Moment hierarchy for the spin-5/2 Heisenberg model on the kagome lattice with centred triangles, J = (1, 1)

Spins 5/2 sit on the infinite kagome lattice with centred triangles. Its 2D cell has five sites (A1 to A3, B1, B2), and A2(0,1) is A2 shifted by (0,1) cells. Each cell's twelve bonds form two symmetry classes:
class 1, J₁ = 1: A1–A2, A1–A2(0,1), A1–A3, A1–A3(−1,1), A2–A3, A2–A3(−1,0) (making a connected net)
class 2, J₂ = 1: A1–B1, A1–B2(0,1), A2–B1, A2–B2, A3–B1, A3–B2(1,0) (spokes, making a connected net)
H = Σ J Sᵢ·Sⱼ counts each bond once, with ħ = 1. Bound the ground-state energy per site, e.

Bounds and proved ranges are rounded outwards (lower ends down, upper ends up). Gaps and percentages come from the printed numbers.

Let c₁, c₂ be the means of ⟨S·S⟩ over each class. Then e = 1.2 c₁ + 1.2 c₂. Squares give a first bound. Their four-spin terms cancel by S×S = iS, and an unbonded pair is given its extreme S·S.
Let S be B1's spin, and L₂ the sum over A1, A2, A3. For U = S + L₂ and V = 0,
  0 ≤ U†·U + V² = 8.75 + 2S·L₂ + L₂².
On average S·L₂ = 3c₂ and L₂² = 26.25 + 6c₁, so 6c₁ + 6c₂ ≥ −35.
Multiplying by 0.2 gives e ≥ −7.0000.

Any state bounds e from above. These repeat a unit along the given cell vectors, perhaps with commuting or disjoint gates on top, so that interval arithmetic can evaluate them on the infinite lattice.
optimized unit | repeated by | e ≤
five unentangled spins | (1,0) (0,1) | −5 + 10⁻⁶
five spins with 12 commuting gates exp(−iθSᶻSᶻ), one a bond, in local axes | (1,0) (0,1) | −5.7613
one 6-site and one 4-site cluster | (1,0) (1,−2) | −5.7838
one 6-site and one 4-site cluster joined by four 2-site gates | (1,0) (1,−2) | −6.0091

The matrix ⟨P†Q⟩ over any list of operators is positive semidefinite in every state. A ground state averaged over symmetries keeps its energy, so entries can be equated under translations and 12 point operations, and many vanish or coincide by spin symmetries and time reversal. Optimizing over the remaining entries, or moments, is a semidefinite program, whose dual certificate is verified in interval arithmetic. Lists are centred on A1 and B1, with 1 included, and reach is the sum of an operator's sites' distances from the centre, in bonds. For example, with A1, A2, B1 as sites 0 to 2, the matrix's real part, summed over components, includes
P \ Q | S₀ | S₁ | S₂ | iS₀×S₁ | iS₀×S₂
S₀ | 35/4 | c₁ | c₂ | −c₁ | −c₂
S₁ | c₁ | 35/4 | c₂ | c₁ | 0
S₂ | c₂ | c₂ | 35/4 | 0 | c₂
iS₀×S₁ | −c₁ | c₁ | 0 | 1225/16 − c₁ − ⟨(S₀·S₁)²⟩ | (35/4)c₂ − Re⟨(S₀·S₁)(S₀·S₂)⟩
iS₀×S₂ | −c₂ | 0 | c₂ | (35/4)c₂ − Re⟨(S₀·S₁)(S₀·S₂)⟩ | 1225/16 − c₂ − ⟨(S₀·S₂)²⟩

rung | operators added (how many at each centre) | moments | e ≥ | relative gap to −6.0091 | uncertified c₁, c₂ | seconds
1 | Sᵢ to reach 1 (7+4) | 6 | −7.0001 | 16% | −2.92, −2.92 | <0.1
2 | Sᵢ to reach 4 (69+55) | 74 | −7.0001 | 16% | −2.92, −2.91 | <0.1
3 | Sᵢ·Sⱼ on bonds to reach 4 (36+24) | 148 | −7.0001 | 16% | −2.92, −2.92 | <0.1
4 | Sᵢ×Sⱼ on bonds to reach 5 (60+42) | 383 | −6.4611 | 7.5% | −2.32, −3.06 | 0.4
5 | rank-2 SᵢSⱼ on bonds to reach 4 (36+24) | 383 | −6.4611 | 7.5% | −2.32, −3.06 | 0.4
6 | products of spins two steps apart to reach 2 (63+27) | 820 | −6.4410 | 7.2% | −2.28, −3.09 | 1
7 | three-spin products to reach 2 (60+12) | 1302 | −6.3071 | 5.0% | −2.34, −2.92 | 3
8 | Sᵢ·Sⱼ on bonds to reach 7 (118+93); Sᵢ×Sⱼ on bonds to reach 7 (118+93); rank-2 SᵢSⱼ on bonds to reach 7 (118+93); three-spin products to reach 4 (212+124) | 4440 | −6.2851 | 4.6% | −2.33, −2.90 | 51
Rank 2 is the symmetric traceless part of the tensor product, and pairs two steps apart get all three products. Three-spin products live on connected triples, as Sᵢ(Sⱼ·Sₖ) and Sᵢ·(Sⱼ×Sₖ). A * marks a valid bound from a solve that stopped short. Here and below, a list inherits the bound of any list that it contains, where that is higher than its own solve gave.

Starting from rung 7's −6.3071, each group of operators is either dropped or extended by one shell, and the extensions' gains were used to choose rung 8:
operators | e ≥ if dropped | next reach (how many) | moments | e ≥ if extended
Sᵢ | −6.3850 | 5 (105+88) | 1664 | −6.3071
Sᵢ·Sⱼ on bonds | −6.3438 | 5 (60+42) | 1424 | −6.3070
Sᵢ×Sⱼ on bonds | −6.4474 | 6 (86+63) | 1523 | −6.3067
rank-2 SᵢSⱼ on bonds | −6.3072 | 5 (60+42) | 1424 | −6.3070
products of spins two steps apart | −6.3128* | 3 (135+81) | 1780 | −6.3071*
three-spin products | −6.4410 | 3 (116+52) | 1818 | −6.2872

Rung 8 raises the −7.0000 worked out above to −6.2851, with a separate certificate that isn't printed. So −6.2851 ≤ e ≤ −6.0091, which is 1.0091 to 1.2851 below the unentangled state's −5. Minimizing and maximizing a mean under rung 7 and e ≤ −6.0091 bounds it too.
symmetry-averaged mean | rung 8, uncertified | best trial state | proved range
c₁ | −2.334 | −2.208 | −3.255 to −0.946 (valid, but the solve stopped short)
c₂ | −2.903 | −2.800 | −4.061 to −1.752 (valid, but the solve stopped short)
S·S on A1–B2 (2 steps) | 1.073 | not run | −2.730 to 3.805
S·S on A1–A2(1,0) (2 steps) | 0.636 | not run | −3.360 to 5.822
S·S on A1–A1(1,0) (3 steps) | −0.722 | not run | ≥ −7.277
S·S on A1–B1(1,0) (3 steps) | 0.127 | not run | −4.124 to 4.201
S·S on A1–B2(1,−1) (4 steps) | −0.424 | not run | not run

At other values of J₂, rung 7 and a state with commuting gates, its repeating unit and angles chosen afresh for each row, give these bounds, beside the rung's uncertified means:
J₂ | e ≥ | e ≤ | relative gap | c₁ | c₂ | S·S on A1–B2
0.25 | −4.6324 | −4.2346 | 9.4% | −3.67 | −0.75 | −0.04
0.5 | −4.9690 | −4.5418 | 9.4% | −3.39 | −1.50 | −0.02
1.25 | −7.2841 | −6.5784 | 11% | −1.59 | −3.58 | 0.30
1.5 | −8.4452 | −7.5698 | 12% | −0.85 | −4.13 | 0.33
2 | −11.1519 | −10.0975 | 10% | 0.40 | −4.85 | 0.06
The row for J₂ = 0.75 is left out, as the solver stopped short there.